A particle in a polyiamond of 42 triangles

·· ·· ·· ·· ·· ▲A ·· ·· ··
▲B ▼C ▲D ▼E ▲F ▼G ▲H ·· ··
▼I ▲J ▼K ▲L ▼M ▲N ▼O ▲P ▼Q
▲R ▼S ▲T ▼U ▲V ▼W ▲X ▼Y ▲Z
▼a ▲b ▼c ▲d ▼e ▲f ▼g ▲h ▼i
·· ▼j ▲k ▼l ▲m ▼n ▲o ▼p ··

These equilateral triangles of side 1 are joined along their common edges. Bound the lowest eigenvalue λ₁ of the continuum −∇² with hard walls. How much must be known about the higher levels?

Bounds are rounded outwards (lower ones down, upper ones up), and the tabulated levels μ are rounded down and Ritz values up. Gaps come from the printed bounds.

The area is 21√3/2, so Faber–Krahn gives λ₁ ≥ 0.9990. Along the three lattice directions, chord lengths ℓ are at most (5, 5, 5) in L, M, N, T, U, V, W, c, d and e; (5, 5, 4) in F, J, K, O, S, X, f, g and l; (5, 4, 4) in D, E, G, H, P, Y, m and n. Each chord costs at least π²/ℓ², |∇ψ|² is 2/3 of the three squared derivatives' sum, and no triangle, listed or not, has a smaller Σ1/ℓ² than the first, so λ₁ ≥ (2π²/3)(1/25 + 1/25 + 1/25) ≥ 0.7895.

Crouzeix–Raviart functions are linear on each triangle and match only at edge midpoints. Their lowest level μ obeys μu = 16u − 4s, where s sums u over the other edges of an edge's two triangles. By Collatz–Wielandt, the largest s/u for any positive u on the 54 inner edges bounds μ from below:

edge | u | s | s/u ≤
AG | 17 | 37 + 25 = 62 | 3.648
BC | 10 | 11 + 23 = 34 | 3.400
BI | 11 | 10 + 31 = 41 | 3.728
CD | 23 | 10 + 28 + 48 = 86 | 3.740
DE | 28 | 23 + 48 + 34 = 105 | 3.750
DK | 48 | 23 + 28 + 54 + 74 = 179 | 3.730
EF | 34 | 28 + 37 + 62 = 127 | 3.736
FG | 37 | 17 + 34 + 62 + 25 = 138 | 3.730
FM | 62 | 34 + 37 + 82 + 80 = 233 | 3.759
GH | 25 | 17 + 37 + 37 = 91 | 3.640
HO | 37 | 25 + 67 + 46 = 138 | 3.730
IJ | 31 | 11 + 54 + 50 = 115 | 3.710
JK | 54 | 48 + 31 + 50 + 74 = 203 | 3.760
JS | 50 | 31 + 54 + 35 + 65 = 185 | 3.700
KL | 74 | 48 + 54 + 82 + 91 = 275 | 3.717
LM | 82 | 62 + 74 + 91 + 80 = 307 | 3.744
LU | 91 | 74 + 82 + 87 + 99 = 342 | 3.759
MN | 80 | 62 + 82 + 67 + 88 = 299 | 3.738
NO | 67 | 37 + 80 + 88 + 46 = 251 | 3.747
NW | 88 | 80 + 67 + 98 + 85 = 330 | 3.750
OP | 46 | 37 + 67 + 24 + 44 = 172 | 3.740
PQ | 24 | 46 + 44 = 90 | 3.750
PY | 44 | 46 + 24 + 62 + 33 = 165 | 3.750
RS | 35 | 50 + 16 + 65 = 131 | 3.743
Ra | 16 | 35 + 24 = 59 | 3.688
ST | 65 | 50 + 35 + 87 + 72 = 244 | 3.754
TU | 87 | 91 + 65 + 72 + 99 = 327 | 3.759
Tc | 72 | 65 + 87 + 50 + 68 = 270 | 3.750
UV | 99 | 91 + 87 + 98 + 95 = 371 | 3.748
VW | 98 | 88 + 99 + 95 + 85 = 367 | 3.745
Ve | 95 | 99 + 98 + 79 + 79 = 355 | 3.737
WX | 85 | 88 + 98 + 62 + 71 = 319 | 3.753
XY | 62 | 44 + 85 + 71 + 33 = 233 | 3.759
Xg | 71 | 85 + 62 + 68 + 50 = 265 | 3.733
YZ | 33 | 44 + 62 + 16 = 122 | 3.697
Zi | 16 | 33 + 24 = 57 | 3.563
ab | 24 | 16 + 50 + 24 = 90 | 3.750
bc | 50 | 72 + 24 + 24 + 68 = 188 | 3.760
bj | 24 | 24 + 50 + 14 = 88 | 3.667
cd | 68 | 72 + 50 + 79 + 54 = 255 | 3.750
de | 79 | 95 + 68 + 54 + 79 = 296 | 3.747
dl | 54 | 68 + 79 + 26 + 29 = 202 | 3.741
ef | 79 | 95 + 79 + 68 + 54 = 296 | 3.747
fg | 68 | 71 + 79 + 54 + 50 = 254 | 3.736
fn | 54 | 79 + 68 + 29 + 26 = 202 | 3.741
gh | 50 | 71 + 68 + 24 + 24 = 187 | 3.740
hi | 24 | 16 + 50 + 24 = 90 | 3.750
hp | 24 | 50 + 24 + 14 = 88 | 3.667
jk | 14 | 24 + 26 = 50 | 3.572
kl | 26 | 54 + 14 + 29 = 97 | 3.731
lm | 29 | 54 + 26 + 29 = 109 | 3.759
mn | 29 | 54 + 29 + 26 = 109 | 3.759
no | 26 | 54 + 29 + 14 = 97 | 3.731
op | 14 | 24 + 26 = 50 | 3.572

So μ ≥ 16 − 4×94/25 = 24/25, from bc. Liu's bound 1/λ₁ ≤ 1/μ + (0.1893h)² allows for what such functions miss on triangles of side h. With h = 1 it gives λ₁ ≥ 0.9280. From above, take a continuous piecewise linear ψ with these values on the lattice with h = 1/2, where dots lie on the wall:

                         ·
                       ·   ·
     ·   ·   ·   ·   ·   2   ·
   ·   2   4   5   6   6   4   ·
 ·   2   6   9  11  11  10   6   ·   ·   ·
   ·   5  10  14  16  15  12   7   3   ·
     ·   9  15  18  19  17  13   7   ·
   ·   6  13  18  20  20  17  12   6   ·
 ·   4   9  15  18  19  18  14   9   3   ·
   ·   5  10  14  16  16  14  10   5   ·
     ·   5   9  11  12  11   9   5   ·
       ·   3   5   6   6   5   3   ·
         ·   ·   ·   ·   ·   ·   ·

With Σψ² = 8445 and Σψψ′ = 23607 over neighbouring pairs, λ₁ ≤ 32(25335 − 23607)/(25335 + 23607) ≤ 1.130. On finer meshes, the same two methods give:

h | edges | μ | lower | upper | gap/upper | time
1/2 | 234 | 1.0692 | 1.059 | 1.123 | 5.7% | 20 ms
1/4 | 972 | 1.0827 | 1.080 | 1.100 | 1.8% | 20 ms
1/8 | 3960 | 1.0872 | 1.0865 | 1.0925 | 0.55% | 70 ms
1/16 | 15984 | 1.0887 | 1.0885 | 1.0905 | 0.18% | 1.3 s (also bounding λ₂ to λ₅)

The finest mesh also proves λ₂ ≥ ρ = 2.63. For a normalized trial state u of energy Λ < ρ and a field σ with div σ = −Λu, let η² = ∫|σ − ∇u|². Lehmann–Goerisch gives 1/λ₁ ≤ 1/Λ + ρη²/(Λ²(ρ − Λ)).

degree | triangles | η² | lower | upper Λ | gap/upper | time
2 | 168 | 0.0029 | 1.0867 | 1.0917 | 0.46% | 10 ms
4 | 168 | 0.00050 | 1.08895 | 1.08981 | 0.079% | 30 ms
2 | 256, graded | 0.00050 | 1.08909 | 1.08995 | 0.079% | 20 ms
4 | 344, graded | 2.7×10⁻⁶ | 1.0894761 | 1.0894808 | 0.00043% | 40 ms

Keep degree 4 without grading, whose lowest Ritz values are 1.08981, 2.636, 2.836 and 4.546. With n states, ρ must bound level n + 1 and exceed the n-th of these.

n | source of ρ | ρ | λ₁ ≥ | gap/1.08981
1 | two equal discs (Krahn–Szegő) | 1.99 | 1.0887 | 0.10%
1 | h = 1/2 | 2.51 | 1.08892 | 0.082%
1 | h = 1/4 | 2.60 | 1.08894 | 0.080%
1 | h = 1/16 | 2.63 | 1.08895 | 0.079%
2 | h = 1/16 | 2.83 | 1.08899 | 0.075%
4 | h = 1/16 | 5.13 | 1.08916 | 0.060%